Bounds from concavity in the ionic t–V model on the comb at n = 1/2

Spinless fermions move on an infinite one-dimensional lattice with sites A, B, C and D in each cell. Each cell's bonds, with the far end's cell offset in brackets, are of three types:
  α (backbone): A–C, C–A(1)
  β (teeth): A–B
  γ (teeth): C–D
Coordination numbers are 3 for A and C, and 1 for B and D.

  H = Σ_bonds [−t T_ij + V q_i q_j] + Σ_sites ε q_i,

with T_ij = c†_i c_j + h.c. and q_i = n_i − ½. Here t = 1 and V = 1; ε = −2 on A and D; ε = 2 on B and C. There are n = 1/2 fermions per site, or 2 per cell, and e is the ground-state energy per site. Let x = 2 be the size of ε. What do energy bounds at other values of x prove about w = ⟨∂H/∂x⟩ per site, in any ground state at x = 2?

Bounds on e and w are rounded outwards (lower ones down, upper ones up). Gaps come from the printed numbers.

Here w = −0.25⟨q_i on A⟩ + 0.25⟨q_i on B⟩ + 0.25⟨q_i on C⟩ − 0.25⟨q_i on D⟩, averaged over equivalent terms. The ground state at x = 2 is a trial state at any other x, so e(x) ≤ e(2) + (x − 2)w. A lower bound at a larger x therefore limits w from below, and one at a smaller x from above.

Lower bounds come from Anderson's argument. In a symmetry-averaged state equivalent terms have equal means, so one cell of H − μ Σ q_i has the same mean as any cluster operator h with the same total coefficient for each type of term. That mean is at least the lowest level of h over all particle numbers. The coefficients are optimized on the sites A0 C0 D0 A1 B1 C1, and then on A0 B0 C0 D0 A1 B1 C1 D1 A2 B2 C2 D2 A3, in 2 s a point. Sites are named by position, so B1 is site B of cell 1. Upper bounds are from matrix-product states of bond dimension up to 22. The gap between the two is given relative to the energy that the upper bound gains over uncorrelated sites, filled at random so as to minimize just the on-site terms.

At x = 2, with sites numbered from 1 as listed, the coefficients on six sites, at μ = 0.01, round to
  h = −0.49 T_12 − 1.02 T_24 − 0.49 T_46 − T_45 − T_23 + 0.51 q_1 q_2 + 0.97 q_2 q_4 + 0.52 q_4 q_6 + q_4 q_5 + q_2 q_3 + 0.25 q_1 − 2.26 q_4 + 1.99 q_5 + 2.24 q_2 − 0.25 q_6 − 2.01 q_3.
With 0, 1, 2, … fermions the lowest levels are about 1.02, −2.98, −5.634, −5.677, −5.630, −3.00, 0.98. The proved minimum gives e ≥ −5.6768/4 = −1.4192.

At x = 4, the coefficients on six sites, at μ = 0.07, round to
  h = −0.53 T_12 − 0.96 T_24 − 0.51 T_46 − T_45 − T_23 + 0.12 q_1 q_2 + 1.42 q_2 q_4 + 0.46 q_4 q_6 + q_4 q_5 + q_2 q_3 + 0.07 q_1 − 4.14 q_4 + 3.93 q_5 + 4.17 q_2 − 0.24 q_6 − 4.07 q_3.
The levels are about 1.14, −4.71, −9.372, −9.409, −9.381, −4.86, 0.86. The proved minimum gives e ≥ −9.4093/4 ≥ −2.3524.

The table's other lower bounds, including all those on 13 sites, come from separate certificates that are not shown. Unless stated otherwise, what follows uses the better lower bound in each row.
x | lower bound, 6 sites | lower bound, 13 sites | upper bound | uncorrelated sites | gap
0 | −0.7285 | −0.7249 | – | – | –
0.5 | −0.8222 | −0.8163 | – | – | –
1 | −0.9980 | −0.9929 | −0.9925 | −0.7500 | 0.16%
1.5 | −1.2014 | −1.1979 | – | – | –
2 | −1.4192 | −1.4168 | −1.4166 | −1.2500 | 0.12%
3 | −1.8778 | −1.8766 | – | – | –
4 | −2.3524 | −2.3517 | −2.3516 | −2.2500 | 0.098%
6 | −3.3230 | −3.3228 | – | – | –
8 | −4.3067 | −4.3066 | – | – | –

The chords from x = 2 are:
  to 0: w ≤ (−1.4166 + 0.7249)/2 ≤ −0.345
  to 0.5: w ≤ (−1.4166 + 0.8163)/1.5 ≤ −0.400
  to 1: w ≤ (−1.4166 + 0.9929) ≤ −0.423
  to 1.5: w ≤ (−1.4166 + 1.1979)/0.5 ≤ −0.437
  to 3: w ≥ (−1.8766 + 1.4166) ≥ −0.460
  to 4: w ≥ (−2.3517 + 1.4166)/2 ≥ −0.468
  to 6: w ≥ (−3.3228 + 1.4166)/4 ≥ −0.477
  to 8: w ≥ (−4.3066 + 1.4166)/6 ≥ −0.482
So −0.460 ≤ w ≤ −0.437, from x = 3 and 1.5. The trial state has −0.447 (uncertified). With six sites the range is −0.462 to −0.430.

At x = 1 the best chords go to 1.5 and 0.5: w ≥ (−1.1979 + 0.9925)/0.5 ≥ −0.411 and w ≤ (−0.9925 + 0.8163)/0.5 ≤ −0.352, against −0.390 in the trial state.
At x = 4 the best chords go to 6 and 3: w ≥ (−3.3228 + 2.3516)/2 ≥ −0.486 and w ≤ (−2.3516 + 1.8766) ≤ −0.475, against −0.480 in the trial state.
Thus w falls by at least 0.064 from x = 1 to 4. Concavity also fills in the table: e(2.5) is at least the average of −1.4168 and −1.8766, so at least −1.6467, and at most −1.4166 + 0.5 × (−0.437) ≤ −1.6351.